Two strictly correlated electrons in a triple dot

In continuous three-dimensional space, the density ρ is a sum of normalized Gaussians ∝ exp(−a|r − R|²) with centres R on the z axis: weight 0.8 with a = 1 at z = 0, weight 0.4 with a = 2 at z = 4 and weight 0.8 with a = 0.5 at z = 5.5. At distance d the two electrons repel with 1/d. V is the least mean repulsion of any plan, a joint distribution of their positions with density ρ.

Bounds on V are rounded outwards (lower ones down, upper ones up). Percentages come from the printed numbers.

Let s be the distance from the z axis. Each electron has ⟨z⟩ = 3, a variance of 6.95 in z, and ⟨s²⟩ = 1.30. The mean d² is at most 4(6.95 + 1.30), which would need a fixed centre of mass. As 1/d is falling and convex in d², V ≥ 0.1740, which misses by 11% of V (in percentages, the best upper bound below stands for V). Independent electrons would repel by 0.449 (uncertified).

Putting them on opposite sides of the axis keeps ρ and maximizes d² = (z − z′)² + (s + s′)², which leaves a transport problem in the half-plane of (z, s). On a mesh, a plan that pairs cells gives an upper bound. A bilinear Kantorovich potential with u(r) + u(r′) ≤ 1/d everywhere gives V ≥ ∫ρu. Both allow for the curvature of 1/d, at most 2/d³, inside the cells, and for the density beyond the mesh.
cells | V ≥ | V ≤ | gap/V | time
18×6 | 0.1790 | 0.1976 | 9.5% | 0.1 s
30×10 | 0.1918 | 0.1960 | 2.2% | 0.3 s
48×16 | 0.19421 | 0.19547 | 0.65% | 2 s
72×24 | 0.19482 | 0.19531 | 0.25% | 11 s
108×36 | 0.195021 | 0.195231 | 0.11% | 92 s

Moving the dots, with their shapes fixed (72×24 cells):
centres | V ≥ | V ≤
0, 1, 1.375 | 0.3654 | 0.3669
0, 2, 2.75 | 0.2943 | 0.2953
0, 6, 8.25 | 0.1450 | 0.1455

The rest is uncertified, from the finest mesh. For an electron at a given z, the table has the density per unit length, the mean number to its left, its partner's mean position and distance, u on and off the axis, and half the Hartree potential on the axis, which an independent partner would give. Only the potentials' slopes are comparable.
z | per length | number to the left | partner's z | distance | u, s = 0 | u, s = 1 | ½v_H
−1 | 0.17 | 0.06 | 4.0 | 5.2 | 0.015 | 0.010 | 0.44
0 | 0.45 | 0.40 | 5.1 | 5.4 | 0.051 | 0.044 | 0.57
1 | 0.17 | 0.74 | 6.1 | 5.6 | 0.081 | 0.074 | 0.49
2 | 0.01 | 0.80 | 6.4 | 5.1 | 0.114 | 0.104 | 0.41
3 | 0.06 | 0.81 | 6.6 | 4.3 | 0.162 | 0.142 | 0.48
4 | 0.42 | 1.05 | 0.3 | 5.0 | 0.185 | 0.174 | 0.65
5 | 0.32 | 1.44 | 0.6 | 5.2 | 0.148 | 0.141 | 0.58
6 | 0.28 | 1.75 | 1.2 | 5.4 | 0.115 | 0.111 | 0.47
7 | 0.10 | 1.95 | 3.0 | 4.5 | 0.085 | 0.077 | 0.35

The plan has a correlation coefficient of −0.60 along the axis and −0.85 across it. Its mean d² is 27.10, against the limit of 33.0, and d has mean 5.181 and spread 0.51. With 0.80 electrons below z = 2, both lie on one side of it with probability 0.20; the least possible is 0.20, and independence gives 0.52.